Lower bounds from smaller clusters, for charges (−2, −1, +3, +2, −2) of masses (3, 2, 1, 1, 1) in a plane

Five point charges move in a continuous plane, with H = Σ pᵢ²/2mᵢ + Σᵢ<ⱼ qᵢqⱼ/rᵢⱼ and ħ = 1. Particles 1 to 5 have charges −2, −1, +3, +2, −2 and masses 3, 2, 1, 1, 1. E is the bottom of the spectrum, at zero total momentum. Labels such as 13 name groups of particles. Bound E by splitting H.

Bounds are rounded outwards (lower ones down, upper ones up), with each ν in the sums over pairs rounded down. Gaps, and percentages of them, come from the printed numbers.

If H is split into pieces, E is at least the sum of their ground energies. An attraction −g/r with kinetic energy νk²/2, where the momentum k is conjugate to the separation, has the ground energy −2g²/ν. An isolated pair has ν = 1/mᵢ + 1/mⱼ:
attracting pairs | g | ν | energy alone
13 | 6 | 4/3 | −54
14 | 4 | 4/3 | −24
23 | 3 | 1.5 | −12
24 | 2 | 1.5 | −16/3
35 | 6 | 2 | −36
45 | 4 | 2 | −16

Drop the repulsions (12, 15, 25, 34) and divide each particle's kinetic energy equally among its attractions. Rounded down, the pairs get ν₁₃ = ν₁₄ = 0.5; ν₂₃ = ν₂₄ = 7/12; ν₃₅ = ν₄₅ = 5/6, so E ≥ −2[36/0.5 + 16/0.5 + 9/(7/12) + 4/(7/12) + 36/(5/6) + 16/(5/6)] ≥ −377.38. Better, particle 1 gives 0.65 to 13 and 0.35 to 14; 2 gives 0.67 to 23 and 0.33 to 24; 3 gives 0.7 to 13, 0.13 to 23 and 0.17 to 35; 4 gives 0.5 to 14, 0.14 to 24 and 0.36 to 45; 5 gives 0.75 to 35 and 0.25 to 45. Then ν₁₃ = 11/12; ν₁₄ = 0.6166; ν₂₃ = 0.465; ν₂₄ = 0.305; ν₃₅ = 0.92; ν₄₅ = 0.61, and E ≥ −2[36/(11/12) + 16/0.6166 + 9/0.465 + 4/0.305 + 36/0.92 + 16/0.61] ≥ −326.11.

At zero total momentum p₁ can be eliminated, and any combination Σcₙpₙ with cⱼ − cᵢ = 1 (and c₁ = 0) is conjugate to the separation of i and j. A semidefinite program picks
k₁₃ = 0.405p₂ + p₃ + 0.282p₄ + 0.48p₅, ν₁₃ = 1.086
k₁₄ = 0.32p₂ + 0.19p₃ + p₄ + 0.347p₅, ν₁₄ = 0.883
k₂₃ = −0.703p₂ + 0.297p₃ − 0.097p₄ + 0.006p₅, ν₂₃ = 0.77
k₂₄ = −0.57p₂ − 0.052p₃ + 0.43p₄ + 0.021p₅, ν₂₄ = 0.555
k₃₅ = 0.037p₂ − 0.309p₃ + 0.139p₄ + 0.691p₅, ν₃₅ = 1.409
k₄₅ = −0.004p₂ + 0.094p₃ − 0.463p₄ + 0.537p₅, ν₄₅ = 1.049
To three decimals, Σνk² is 0.831p₂² + 1.331p₃² + 1.331p₄² + 1.332p₅² + 0.665p₂·p₃ + 0.665p₂·p₄ + 0.666p₂·p₅ + 0.667p₃·p₄ + 0.665p₃·p₅ + 0.665p₄·p₅, and twice the kinetic energy is 0.833p₂² + 1.333p₃² + 1.333p₄² + 1.333p₅² + 0.667p₂·p₃ + 0.667p₂·p₄ + 0.667p₂·p₅ + 0.667p₃·p₄ + 0.667p₃·p₅ + 0.667p₄·p₅. Unrounded, the latter minus the former is positive semidefinite. So E ≥ −2[36/1.086 + 16/0.883 + 9/0.77 + 4/0.555 + 36/1.409 + 16/1.049] ≥ −221.94.

A triple can also keep part of a repulsion. Each takes a positive part of the kinetic form, which fixes its three ν (rounded here, with their shares of the isolated values; the rest of each is spent in triples that lack that pair). Its energy is at least inf (hφ)/φ for its Hamiltonian h and any φ > 0 (Barta). Here log φ is a polynomial of 255 terms in compactified distances, and Bernstein expansions verify the infimum. With optimized shares:
134: potential −2.52/r₁₃ − 3.36/r₁₄ + 3.54/r₃₄, with ν₁₃ = 0.5056 (38%), ν₁₄ = 0.8426 (63%), ν₃₄ = 0.3784 (19%). Its pair 14 alone would have −26.80, and the triple is above −27.211.
234: potential −0.21/r₂₃ − 0.32/r₂₄ + 0.24/r₃₄, with ν₂₃ = 0.09085 (6.1%), ν₂₄ = 0.14187 (9.5%), ν₃₄ = 0.01335 (0.67%). Its pair 24 alone would have −1.444, and the triple is above −1.769, by a smaller φ of 71 terms.
123: potential −1.14/r₁₃ − 2.25/r₂₃ + 1.76/r₁₂, with ν₁₃ = 0.2715 (20%), ν₂₃ = 0.7768 (52%), ν₁₂ = 0.2011 (24%). Its pair 23 alone would have −13.03, and the triple is above −13.246.
135: potential −2.34/r₁₃ − 3.9/r₃₅ + 3.56/r₁₅, with ν₁₃ = 0.5127 (38%), ν₃₅ = 1.1586 (58%), ν₁₅ = 0.2533 (19%). Its pair 35 alone would have −26.26, and the triple is above −26.700.
235: potential −0.54/r₂₃ − 0.42/r₃₅ + 0.6/r₂₅, with ν₂₃ = 0.1784 (12%), ν₃₅ = 0.1156 (5.8%), ν₂₅ = 0.0466 (3.1%). Its pair 23 alone would have −3.269, and the triple is above −3.328.
124: potential −0.2/r₁₄ − 0.34/r₂₄ + 0.24/r₁₂, with ν₁₄ = 0.06975 (5.2%), ν₂₄ = 0.14560 (9.7%), ν₁₂ = 0.02332 (2.8%). Its pair 24 alone would have −1.588, and the triple is above −1.823.
145: potential −0.44/r₁₄ − 0.56/r₄₅ + 0.44/r₁₅, with ν₁₄ = 0.1562 (12%), ν₄₅ = 0.2295 (11%), ν₁₅ = 0.0214 (1.6%). Its pair 45 alone would have −2.733, and the triple is above −3.842, by a smaller φ of 71 terms.
245: potential −1.34/r₂₄ − 1.08/r₄₅ + 1.4/r₂₅, with ν₂₄ = 0.5348 (36%), ν₄₅ = 0.3983 (20%), ν₂₅ = 0.0680 (4.5%). Its pair 24 alone would have −6.715, and the triple is above −7.182.
345: potential −1.68/r₃₅ − 2.36/r₄₅ + 2.22/r₃₄, with ν₃₅ = 0.5536 (28%), ν₄₅ = 0.8889 (44%), ν₃₄ = 0.1064 (5.3%). Its pair 45 alone would have −12.53, and the triple is above −13.511.
So E ≥ −27.211 − 1.769 − 13.246 − 26.700 − 3.328 − 1.823 − 3.842 − 7.182 − 13.511 ≥ −98.62.

From above, 300 correlated Gaussians give E ≤ −78.02, in ball arithmetic. Relative to that energy:
pieces | E ≥ | gap | seconds
pairs, equal shares | −377.38 | 384% | –
pairs, tuned shares | −326.11 | 318% | –
pairs, mixed momenta | −221.94 | 184% | 0.05
triples | −98.62 | 26% | 690
Thus −98.62 ≤ E ≤ −78.02, from the row for triples. Triples close 86% of the gap that pairs leave.

The rest is uncertified. The triples' own trial energies add up to −96.64, so up to about 9.6% of their gap comes from bounding them, and the rest from the splitting. With the repulsions dropped, the best triples would give about −212. In the Gaussian state the repulsion is 9.08 (12), 23.4 (15), 7.56 (25) and 28.6 (34), or 48% of the pairs' gap of 143.92. Each triple's mean in that state exceeds its bound. The last column is the loss, relative to |E|, of the best splitting without that triple and its copies.
triple | mean | excess, over all copies | loss without it
134 | −23.711 | 3.500 | 15%
234 | −0.857 | 0.912 | under 0.5%
123 | −10.649 | 2.597 | 4.9%
135 | −22.885 | 3.815 | 23%
235 | −2.001 | 1.327 | under 0.5%
124 | −1.049 | 0.774 | under 0.5%
145 | −2.231 | 1.611 | under 0.5%
245 | −4.404 | 2.778 | 1.6%
345 | −10.235 | 3.276 | 6.4%

The relaxations' optimal ⟨1/r⟩, beside the Gaussian state's:
pairs | coupling | pairs' optimum | triples' optimum | Gaussians
12 | +2 | dropped | 4.2 | 4.54
13 | −6 | 22.1 | 13 | 15.8
14 | −4 | 18.1 | 10 | 6.82
15 | +4 | dropped | 4.4 | 5.86
23 | −3 | 15.6 | 8.3 | 5.23
24 | −2 | 14.4 | 7.5 | 4.84
25 | +2 | dropped | 3.3 | 3.78
34 | +6 | dropped | 3.8 | 4.77
35 | −6 | 17.0 | 9.5 | 8.21
45 | −4 | 15.3 | 8.0 | 7.02